Four estimates tested against bounds for hard-core bosons on an open chain of five sites

The bonds ⟨ij⟩ are 1–2, 2–3, 3–4, 4–5. N bosons, at most one to a site, have H = Σ [V nᵢnⱼ − t(bᵢ†bⱼ + bⱼ†bᵢ)]. On which side of the lowest eigenvalue E₀ do the usual estimates from three moments of a state φ fall?
  (a) N = 3; t = 3; V = 2; φ is built from a configuration of lowest energy
  (b) N = 3; t = 1; V = 4; φ is spread over all configurations
  (c) N = 3; t = 1; V = 3 on 1–2, 4–5 and 1 elsewhere; φ is spread over all configurations

Bounds are rounded outwards (lower ones down, upper ones up), while estimates and Ritz values are rounded to the nearest. Percentages come from the rounded numbers as printed.

(a) No off-diagonal element is positive, so by Perron–Frobenius some ground state is nonnegative and has every symmetry. Up to the site permutation (1 5)(2 4), the amplitudes (with their weights) are ψ₁ on 11100 (2), ψ₂ on 11010 (2), ψ₃ on 11001 (2), ψ₄ on 10110 (2), ψ₅ on 10101 (1), ψ₆ on 01110 (1). The weight w counts the configurations that share an amplitude. H is symmetric for the squared norm Σ wψ², and ⟨H⟩ = Σ wψ(Hψ)/Σ wψ². On the amplitudes, H acts as
  (Hψ)₁ = 4ψ₁ − 3ψ₂
  (Hψ)₂ = −3ψ₁ + 2ψ₂ − 3ψ₃ − 3ψ₄
  (Hψ)₃ = −3ψ₂ + 2ψ₃ − 3ψ₅
  (Hψ)₄ = −3ψ₂ + 2ψ₄ − 3ψ₅ − 3ψ₆
  (Hψ)₅ = −6ψ₃ − 6ψ₄
  (Hψ)₆ = −6ψ₄ + 4ψ₆

φ = (0, 0, 0, 0, 1, 0) has Hφ = (0, 0, −3, −3, 0, 0) and H²φ = (0, 18, −6, −6, 36, 18). Its means of H, H² and H³ are 0, 36, 72, so its energy is η = 0, with variance σ² = 36 and third central moment κ = 72. In the span of φ and Hφ, the Ritz values are η + y ± √(y² + σ²) with y = κ/(2σ²), here 1 ± √(1 + 36) ≈ −5.083, 7.083, and φ's squared overlap with the lower state is p = [1 + y/√(y² + σ²)]/2 ≈ 0.582.

For any positive ψ, the lowest level is a weighted average of the entry-by-entry ratios Hψ/ψ, as the overlap of ψ with that nonnegative ground state shows. So the least ratio is a lower bound (Barta), while ⟨H⟩ is an upper bound. ψ = (8, 26, 30, 37, 60, 21) gives Hψ = (−46, −173, −198, −247, −402, −138), with ratios of about −5.75, −6.65, −6.6, −6.68, −6.7, −6.57. The least gives E₀ ≥ −67/10 = −6.7, and ⟨H⟩ = (−736 − 8996 − 11880 − 18278 − 24120 − 2898)/(128 + 1352 + 1800 + 2738 + 3600 + 441) ≤ −6.6515.

Hence −6.7 ≤ E₀ ≤ −6.6515, a gap of 0.73% of the trial energy's depth below the best unsymmetrized configuration (at 0). Numerically (uncertified) E₀ ≈ −6.6528, so the lower bound has 97% of the slack.

Set against that enclosure, the estimates from φ (with the Ritz values and p unrounded) are
  Weinstein, η − σ: −6.000, above E₀
  Temple, η − σ²/(β − η) with the upper Ritz value for β: −5.083, above E₀
  Davidson, which multiplies the lower Ritz value's gain on η by 2 − p: −7.206, below E₀
  connected moments, η − σ⁴/κ: −18.000, below E₀
Temple's formula has returned the lower Ritz value, an upper bound: it needs a β that is at most the second level. Weinstein's interval η ± σ always holds some level, but here not the lowest.

(b) Now
  (Hψ)₁ = 8ψ₁ − ψ₂
  (Hψ)₂ = −ψ₁ + 4ψ₂ − ψ₃ − ψ₄
  (Hψ)₃ = −ψ₂ + 4ψ₃ − ψ₅
  (Hψ)₄ = −ψ₂ + 4ψ₄ − ψ₅ − ψ₆
  (Hψ)₅ = −2ψ₃ − 2ψ₄
  (Hψ)₆ = −2ψ₄ + 8ψ₆

φ = (1, 1, 1, 1, 1, 1) has Hφ = (7, 1, 2, 1, −4, 6) and H²φ = (55, −6, 11, 1, −6, 46). Its means of H, H² and H³ are 24/10, 162/10, 1104/10, so η = 12/5, with σ² = 261/25 and κ = 2676/125. The Ritz values are 298/87 ± √(198916/189225 + 261/25) ≈ 0.035, 6.815, and p ≈ 0.651.

ψ = (1, 6, 13, 14, 58, 4) gives Hψ = (2, −4, −12, −12, −54, 4), with ratios of about 2, −0.67, −0.92, −0.86, −0.93, 1. The least gives E₀ ≥ −27/29 ≥ −0.9311, and ⟨H⟩ = (4 − 48 − 312 − 336 − 3132 + 16)/(2 + 72 + 338 + 392 + 3364 + 16) = −476/523 ≤ −0.9101.

Hence −0.9311 ≤ E₀ ≤ −0.9101, a gap of 2.3% of the trial energy's depth below the best unsymmetrized configuration (at 0). Numerically E₀ ≈ −0.9129, so the lower bound has 87% of the slack.

Set against that enclosure, the estimates from φ (with the Ritz values and p unrounded) are
  Weinstein: −0.831, above E₀
  Temple: 0.035, above E₀
  Davidson: −0.789, above E₀
  connected moments: −2.691, below E₀

(c) Now
  (Hψ)₁ = 4ψ₁ − ψ₂
  (Hψ)₂ = −ψ₁ + 3ψ₂ − ψ₃ − ψ₄
  (Hψ)₃ = −ψ₂ + 3ψ₃ − ψ₅
  (Hψ)₄ = −ψ₂ + ψ₄ − ψ₅ − ψ₆
  (Hψ)₅ = −2ψ₃ − 2ψ₄
  (Hψ)₆ = −2ψ₄ + 2ψ₆

φ = (1, 1, 1, 1, 1, 1) has Hφ = (3, 0, 1, −2, −4, 0) and H²φ = (12, −2, 7, 2, 2, 4). Its means of H, H² and H³ are 0/10, 44/10, 70/10, so η = 0, with σ² = 22/5 and κ = 7. The Ritz values are 35/44 ± √(1225/1936 + 22/5) ≈ −1.448, 3.039, and p ≈ 0.677.

ψ = (2, 7, 9, 20, 35, 11) gives Hψ = (1, −10, −15, −33, −58, −18), with ratios of about 0.5, −1.43, −1.67, −1.65, −1.66, −1.64. The least gives E₀ ≥ −5/3 ≥ −1.6667, and ⟨H⟩ = (4 − 140 − 270 − 1320 − 2030 − 198)/(8 + 98 + 162 + 800 + 1225 + 121) = −1977/1207 ≤ −1.6379.

Hence −1.6667 ≤ E₀ ≤ −1.6379, a gap of 1.8% of the trial energy's depth below the best unsymmetrized configuration (at 0). Numerically E₀ ≈ −1.6417, so the lower bound has 87% of the slack.

Set against that enclosure, the estimates from φ (with the Ritz values and p unrounded) are
  Weinstein: −2.098, below E₀
  Temple: −1.448, above E₀
  Davidson: −1.915, below E₀
  connected moments: −2.766, below E₀